The saturation field of a Heisenberg magnet on the infinite square–octagon lattice

Site i has spin sᵢ and spin vector Sᵢ (ħ = 1), for which its name also stands. Letters name the sites of a cell, subscripts give the cell's coordinates, and H is the sum of h over all translations. When −BΣᵢ Sᵢᶻ is added, the fully polarized state is a ground state exactly when B ≥ B*. Enclose B* for
  (a) h = 2a₀₀·b₀₀ + 2b₀₀·c₀₀ + 2c₀₀·d₀₀ + 2a₀₀·d₀₀ + a₁₀·c₀₀ + b₀₁·d₀₀, with all spins 1
  (b) h = a₀₀·b₀₀ + b₀₀·c₀₀ + c₀₀·d₀₀ + a₀₀·d₀₀ + 4a₁₀·c₀₀ + 4b₀₁·d₀₀, with all spins 3/2
  (c) h = 4a₀₀·b₀₀ + 4b₀₀·c₀₀ + 4c₀₀·d₀₀ + 4a₀₀·d₀₀ + a₁₀·c₀₀ + b₀₁·d₀₀, with all spins 1
  (d) h = a₀₀·b₀₀ + b₀₀·c₀₀ + c₀₀·d₀₀ + a₀₀·d₀₀ + 4a₁₀·c₀₀ + 4b₀₁·d₀₀, with all spins 1

(a) Put nᵢ = sᵢ − Sᵢᶻ ≥ 0 and let J be the couplings. Counted from the polarized state, the energy is Σ Jnᵢnⱼ + Σ (B − Σⱼ Jsⱼ)nᵢ plus the transverse exchange. With |A|² = A†A, that exchange is the cross part of W/2, where
  W = 2|a₀₀⁺ + b₀₀⁺|² + 2|b₀₀⁺ + c₀₀⁺|² + 2|c₀₀⁺ + d₀₀⁺|² + 2|a₀₀⁺ + d₀₀⁺|² + |c₀₀⁺ + a₁₀⁺|² + |d₀₀⁺ + b₀₁⁺|² + translates.
The rest of W is Σ κᵢSᵢ⁻Sᵢ⁺, and Sᵢ⁻Sᵢ⁺ = nᵢ(2sᵢ + 1 − nᵢ) ≤ 2sᵢnᵢ. Both W and Σ Jnᵢnⱼ are nonnegative and can be dropped. So no number of flips lowers the energy once B ≥ Σⱼ Jsⱼ + κᵢsᵢ at every site:
site | Σⱼ Jsⱼ | κᵢ | field
a | 5 | 2 + 2 + 1 = 5 | 10
b | 5 | 2 + 2 + 1 = 5 | 10
c | 5 | 2 + 2 + 1 = 5 | 10
d | 5 | 2 + 2 + 1 = 5 | 10
So B* ≤ 10.

One magnon, made by Σ uᵢSᵢ⁻, lowers the energy if B < Σ Jsᵢsⱼ(uᵢ − uⱼ)²/Σ sᵢuᵢ². With u = (1, −1, 1, −1), changing sign from cell to cell along x and y,
  B* ≥ [10·2²]/[4·1²] = 10. The bounds meet, so B* = 10.

(b) Now
  W = |a₀₀⁺ + b₀₀⁺|² + |b₀₀⁺ + c₀₀⁺|² + |c₀₀⁺ + d₀₀⁺|² + |a₀₀⁺ + d₀₀⁺|² + 4|c₀₀⁺ + a₁₀⁺|² + 4|d₀₀⁺ + b₀₁⁺|² + translates.
It is enough that B reach these fields:
site | Σⱼ Jsⱼ | κᵢ | field
a | 9 | 1 + 1 + 4 = 6 | 18
b | 9 | 1 + 1 + 4 = 6 | 18
c | 9 | 1 + 1 + 4 = 6 | 18
d | 9 | 1 + 1 + 4 = 6 | 18
So B* ≤ 18.

With u = (1, −1, 1, −1), changing sign from cell to cell along x and y,
  B* ≥ [27·2²]/[6·1²] = 18. The bounds meet, so B* = 18.

(c) Now
  W = 4|a₀₀⁺ + b₀₀⁺|² + 4|b₀₀⁺ + c₀₀⁺|² + 4|c₀₀⁺ + d₀₀⁺|² + 4|a₀₀⁺ + d₀₀⁺|² + |c₀₀⁺ + a₁₀⁺|² + |d₀₀⁺ + b₀₁⁺|² + translates.
It is enough that B reach these fields:
site | Σⱼ Jsⱼ | κᵢ | field
a | 9 | 4 + 4 + 1 = 9 | 18
b | 9 | 4 + 4 + 1 = 9 | 18
c | 9 | 4 + 4 + 1 = 9 | 18
d | 9 | 4 + 4 + 1 = 9 | 18
So B* ≤ 18.

With u = (1, −1, 1, −1), changing sign from cell to cell along x and y,
  B* ≥ [18·2²]/[4·1²] = 18. The bounds meet, so B* = 18.

(d) Now
  W = |a₀₀⁺ + b₀₀⁺|² + |b₀₀⁺ + c₀₀⁺|² + |c₀₀⁺ + d₀₀⁺|² + |a₀₀⁺ + d₀₀⁺|² + 4|c₀₀⁺ + a₁₀⁺|² + 4|d₀₀⁺ + b₀₁⁺|² + translates.
It is enough that B reach these fields:
site | Σⱼ Jsⱼ | κᵢ | field
a | 6 | 1 + 1 + 4 = 6 | 12
b | 6 | 1 + 1 + 4 = 6 | 12
c | 6 | 1 + 1 + 4 = 6 | 12
d | 6 | 1 + 1 + 4 = 6 | 12
So B* ≤ 12.

With u = (1, −1, 1, −1), changing sign from cell to cell along x and y,
  B* ≥ [12·2²]/[4·1²] = 12. The bounds meet, so B* = 12.